Heat-bath dynamics of sequences of 5 letters with forbidden neighbours

Each site of an infinite chain holds one of a, b, c, d, e. There may be no string ce, dd, ec or ee. All allowed configurations have equal weight. At rate 1 each site is redrawn given all the others. Bound the generator's gap Δ in equilibrium.

All bounds are rounded outwards (lower ones down, upper ones up). The percentage width comes from the printed bounds, as does the percentage after “at least”, which is rounded down.

Minus the generator is H = Σhᵢ, with projectors hᵢ = 1 − (conditional average over site i). In each context, with a dot for that site, the odds of a:b:c:d:e are
1:1:1:1:1 in a·a a·b b·a b·b
1:1:1:1:0 in a·c b·c c·a c·b c·c
1:1:1:0:1 in a·d b·d d·a d·b d·d
1:1:0:1:0 in a·e b·e c·e e·a e·b e·c e·e
1:1:1:0:0 in c·d d·c
1:1:0:0:0 in d·e e·d
The moves connect all fillings of 2 or more sites, so only constants are invariant.

Path coupling gives Δ ≥ κ if a one-site difference between two copies always heals faster, by κ, than it spreads. The same update rule extends to forbidden configurations, so the copies may pass through those. The difference heals at rate 1, and spreads at the total variation by which it shifts a neighbour's law. When the site beyond is a, b, c, d, e, that is:
difference | either side | worst total
a/b | 0, 0, 0, 0, 0 | 0
a/c | 1/5, 1/5, 0, 1/4, 0 | 1/2
a/d | 1/5, 1/5, 1/4, 0, 1/3 | 2/3
a/e | 2/5, 2/5, 1/4, 1/2, 0 | 1
b/c | 1/5, 1/5, 0, 1/4, 0 | 1/2
b/d | 1/5, 1/5, 1/4, 0, 1/3 | 2/3
b/e | 2/5, 2/5, 1/4, 1/2, 0 | 1
c/d | 1/4, 1/4, 1/4, 1/4, 1/3 | 2/3
c/e | 1/4, 1/4, 1/4, 1/3, 0 | 2/3
d/e | 1/2, 1/2, 1/3, 1/2, 1/3 | 1
So κ = 1 − 1 = 0, which fails.

H² is H plus anticommutators, and only nearby ones can be negative. They obey {hᵢ,hⱼ} ≥ −c(hᵢ + hⱼ), with c the largest canonical correlation below 1 between the two sites, given the rest. The leading cases, one for each nonzero value:
context | joint weights | c²
a··a | [[1,1,1,1,1], [1,1,1,1,1], [1,1,1,1,0], [1,1,1,0,1], [1,1,0,1,0]] | 57600x³ − 10416x² + 385x − 4 = 0, x = 0.135
a··c | [[1,1,1,1,0], [1,1,1,1,0], [1,1,1,1,0], [1,1,1,0,0], [1,1,0,1,0]] | (40x − 1)(12x − 1) = 0, x = 1/12
a··d | [[1,1,1,0,1], [1,1,1,0,1], [1,1,1,0,0], [1,1,1,0,1], [1,1,0,0,0]] | 240x² − 37x + 1 = 0, x = (37 + √409)/480
a··e | [[1,1,0,1,0], [1,1,0,1,0], [1,1,0,1,0], [1,1,0,0,0], [1,1,0,1,0]] | 1/15
c··c | [[1,1,1,1,0], [1,1,1,1,0], [1,1,1,1,0], [1,1,1,0,0], [0,0,0,0,0]] | 1/16
d··d | [[1,1,1,0,1], [1,1,1,0,1], [1,1,1,0,0], [0,0,0,0,0], [1,1,0,0,0]] | 144x² − 28x + 1 = 0, x = (7 + √13)/72
e··e | [[1,1,0,1,0], [1,1,0,1,0], [0,0,0,0,0], [1,1,0,0,0], [0,0,0,0,0]] | 1/9
So c ≤ 0.384: H² ≥ (1 − 2c)H gives Δ ≥ 0.232.

The transfer matrix on a, b, c, d, e is [[1,1,1,1,1], [1,1,1,1,1], [1,1,1,1,0], [1,1,1,0,1], [1,1,0,1,0]]. From x(x⁴ − 3x³ − 6x² + x + 2) = 0 its top eigenvalue is 4.313, with eigenvector (1, 1, 0.8488, 0.8118, 0.6520). Unrounded, these give P(a) = 0.263, P(b) = 0.263, P(c) = 0.189, P(d) = 0.173, P(e) = 0.112.

Upper bounds. A test function Σₓe^(ikx)uₓ gives Δ ≤ f/S, its Dirichlet form over its variance, per site. Below, [w] is 1 where the string w occurs and 0 elsewhere. For u = [e] at k = π, f sums probability × rate × |change|² over one direction of each move that contributes: a(e→a)a 0.014133 × 1/5 × 1; a(e→a)b 0.014133 × 1/5 × 1; a(e→a)d 0.011472 × 1/4 × 1; a(e→b)a 0.014133 × 1/5 × 1; a(e→b)b 0.014133 × 1/5 × 1; a(e→b)d 0.011472 × 1/4 × 1; a(e→c)a 0.014133 × 1/5 × 1; a(e→c)b 0.014133 × 1/5 × 1; a(e→c)d 0.011472 × 1/4 × 1; a(e→d)a 0.014133 × 1/5 × 1; a(e→d)b 0.014133 × 1/5 × 1; b(e→a)a 0.014133 × 1/5 × 1; b(e→a)b 0.014133 × 1/5 × 1; b(e→a)d 0.011472 × 1/4 × 1; b(e→b)a 0.014133 × 1/5 × 1; b(e→b)b 0.014133 × 1/5 × 1; b(e→b)d 0.011472 × 1/4 × 1; b(e→c)a 0.014133 × 1/5 × 1; b(e→c)b 0.014133 × 1/5 × 1; b(e→c)d 0.011472 × 1/4 × 1; b(e→d)a 0.014133 × 1/5 × 1; b(e→d)b 0.014133 × 1/5 × 1; d(e→a) 0.032258 × 1/4 × 1; d(e→b) 0.032258 × 1/4 × 1; d(e→c) 0.032258 × 1/4 × 1. S is the Fourier sum of the covariances at all distances, and both come from unrounded values. The best few distinct bounds from each length of string, with k the best multiple of π/2 or π/3 for each u:
u | mean | covariance at distance 0, 1, … | k | S | f | Δ ≤
[d] | 0.173 | 0.143, −0.0300, 0.00725 | π | 0.223 | 0.128 | 0.574
[e] | 0.112 | 0.0992, −0.0125, 0.00554 | π | 0.1392 | 0.08663 | 0.623
[c] − [d] | 0.0162 | 0.362, −0.0403, 0.0193 | π | 0.495 | 0.323 | 0.653
[d] − [e] | 0.0615 | 0.281, −0.0683, 0.0216 | π | 0.4786 | 0.2371 | 0.496
[ae] | 0.0397 | 0.0382, −0.00158, 0.000558 | π | 0.0427 | 0.0565 | 1.33
[de] | 0.0323 | 0.0312, −0.00104, 0.000694 | π | 0.0354 | 0.0457 | 1.30
Optimizing u on 2, 3, 4 sites (16, 70, 301 parameters, 0.5 s) gives Δ ≤ 0.439, 0.4321, 0.4320 at k = π.

Lower bounds. Let εₘ be the least nonzero level of m consecutive terms with the worst fixed boundary. Terms more than 1 apart commute, so their products are ≥ 0, and ‖h‖ ≤ 1. Squaring the block and adding its translates, as Knabe did, then gives Δ ≥ (mεₘ − 1)/(m − 1). Gosset and Mozgunov's weights j(m + 1 − j) on the terms give (25/18)(ε₃ − 3/10) at m = 3. A semidefinite program also finds a γ for which H² − γH splits into positive m-term pieces and positive distant products, so Δ ≥ γ.
m | largest matrix | εₘ ≥ | that boundary | Knabe | Gosset–Mozgunov | unknowns in the program | γ | seconds
2 | 21 | 0.6162 | d…d | 0.2324 | 0.2324 | 129 | 0.302 | 0.2
3 | 91 | 0.5463 | a…a | 0.319 | 0.342 | 3023 | 0.4239 | 9.5

So 0.4239 ≤ Δ ≤ 0.4320, a width of 1.9% of the upper bound. The level ε₃ exceeds Δ by at least 26%.